Ground-state bootstrap of two coupled Kerr oscillators with one-photon driving

Bosonic modes a and b have, with no cut-off on the number of quanta,
  H = a†²a² + 2a†a − 0.25(a† + a) + 2b†²b² − 3b†b − (b† + b) + 0.25(a†b† + ab).
Bound its lowest eigenvalue E₀ on both sides.

Bounds, including derived ones, are rounded outwards (lower ones down, upper ones up). Widths and growth factors come from the printed numbers, and keep two significant digits.

Means are taken in a ground state, averaged over complex conjugation, so they are real. The equations of motion are
  [a, H] = 2a†a² + 2a + 0.25b† − 0.25
  [b, H] = 4b†b² + 0.25a† − 3b − 1
Stationarity, ⟨[O, H]⟩ = 0, gives
  O = a: 2⟨a†a²⟩ + 2⟨a⟩ + 0.25⟨b⟩ − 0.25 = 0
  O = b: 4⟨b†b²⟩ + 0.25⟨a⟩ − 3⟨b⟩ − 1 = 0
  O = a²: 4⟨a†a³⟩ + 6⟨a²⟩ + 0.5⟨b†a⟩ − 0.5⟨a⟩ = 0
  O = a†b: −2⟨a†b†a²⟩ + 4⟨b†²ab⟩ + 0.25⟨a²⟩ − 5⟨b†a⟩ − 0.25⟨b²⟩ − ⟨a⟩ + 0.25⟨b⟩ = 0
  O = ab: 2⟨a†a²b⟩ + 4⟨b†ab²⟩ + 0.25⟨a†a⟩ − ⟨ab⟩ + 0.25⟨b†b⟩ − ⟨a⟩ − 0.25⟨b⟩ + 0.25 = 0
No operator lowers the ground energy, so ⟨O†[H, O]⟩ ≥ 0:
  O = a: −2⟨a†²a²⟩ − 2⟨a†a⟩ − 0.25⟨ab⟩ + 0.25⟨a⟩ ≥ 0
  O = a†: 2⟨a†²a²⟩ + 6⟨a†a⟩ + 0.25⟨ab⟩ − 0.25⟨a⟩ + 2 ≥ 0
  O = b: −4⟨b†²b²⟩ − 0.25⟨ab⟩ + 3⟨b†b⟩ + ⟨b⟩ ≥ 0
  O = b†: 4⟨b†²b²⟩ + 0.25⟨ab⟩ + 5⟨b†b⟩ − ⟨b⟩ − 3 ≥ 0
  O = a†a: −0.25⟨ab⟩ + 0.25⟨a⟩ ≥ 0
  O = a†b: 2⟨a†²b†a²b⟩ − 4⟨a†b†²ab²⟩ − 0.25⟨a†a²b⟩ + 9⟨a†b†ab⟩ + 0.25⟨b†ab²⟩ − 4⟨b†²b²⟩ + ⟨a†ab⟩ − 0.25⟨b†ab⟩ − 0.5⟨ab⟩ + 5⟨b†b⟩ + ⟨b⟩ ≥ 0

For a short certificate, H equals −4.56 + v†Gv, where the positive pivots of G's Gaussian elimination show that it is a sum of squares:
  v = (a², b†b, b, a, b†, a†, 1), G = [1, 0, 0, 0, 0, 0, 0.005; 0, 2, 0.498, −0.148, −0.498, 0.148, −2.77; 0, 0.498, 0.333, 0.029, 0, 0.0504, −0.998; 0, −0.148, 0.029, 1.985, 0.1996, −0.005, −0.025; 0, −0.498, 0, 0.1996, 0.207, −0.029, 0.496; 0, 0.148, 0.0504, −0.005, −0.029, 0.015, −0.225; 0.005, −2.77, −0.998, −0.025, 0.496, −0.225, 4.338], pivots ≈ 1.0, 2.0, 0.21, 2.0, 0.0016, 0.0031, 0.034
So E₀ ≥ −4.56.

By themselves, squares O†O with O above degree 2 add nothing, since their leading terms can't cancel. They count in the rows that impose both ⟨O†O⟩ ≥ 0 and ⟨O†[H, O]⟩ ≥ 0. The table has the least and greatest ⟨H⟩ that the constraints allow, for all O up to a degree, from exactly checked semidefinite duals. The width between them is relative to 1.32, the best upper bound's gain over the best coherent state, whose energy is about −3.

constraints | free moments | lower | upper | width | seconds
squares only | 37 | −4.354 | none | — | 0.04
both, degree 2 | 51 | −4.350 | −2.46 | 1.4 | 0.1
both, degree 3 | 120 | −4.31676376 | −4.31676307 | 5.2×10⁻⁷ | 2

A trial state with 30 oscillator states a mode gives E₀ ≤ −4.31676364. With constraints left out at degree 3, each bound's distance from the opposite end of the best interval, [−4.31676376, −4.31676364], grows by the factor in brackets:

restriction | lower | upper
O above degree 2 only annihilates | −4.334 (×1.4×10⁵) | −3.97 (×5.0×10⁵)
O above degree 2 has at most one creation operator | −4.332 (×1.3×10⁵) | −4.270 (×68000)
no O above degree 2 mixes modes | −4.3180 (×10000) | −4.3090 (×11000)
⟨O†[H, O]⟩ ≥ 0 only to degree 2, stationarity kept | −4.330 (×1.1×10⁵) | −4.273 (×63000)
⟨O†O⟩ only to degree 2 | −4.329 (×1.0×10⁵) | −4.279 (×55000)

With ⟨H⟩ at most the trial state's energy, the constraints bound other means, beside uncertified values.

mean of | certified at degree 3 | an optimum with squares only
a†a | [0.003437, 0.003439] | 0.0031
b†b | [1.35241, 1.35242] | 1.39
a†²a² | [0.00002553, 0.00002586] | 0 within 10⁻⁴
a† + a | [0.01728, 0.01729] | 0.023
a†² + a² | [−0.003855, −0.003854] | −0.0038
a†b + b†a | [0.06356, 0.06357] | 0.069
a†b† + ab | [−0.12033, −0.12032] | −0.11
a†b†ab | [0.006243, 0.006246] | 0.0061

The best coherent state, rounded to a = 0 and b = 1, gives E₀ ≤ −3.000. On the Fock states |0, 0⟩, |0, 1⟩, |0, 2⟩, |0, 3⟩, |1, 1⟩,
  H = [0, −1, 0, 0, 0.25; −1, −3, −√2, 0, −0.25; 0, −√2, −2, −√3, 0; 0, 0, −√3, 3, 0; 0.25, −0.25, 0, 0, −1],
and the vector (0.23, 1, 0.75, 0.18, 0.06) gives E₀ ≤ −4.301. The ratio ⟨a†²a²⟩/⟨a†a⟩² is in [2.158, 2.190], so the quanta are bunched. The covariance of a†a and b†b is positive, in [0.001592, 0.001598].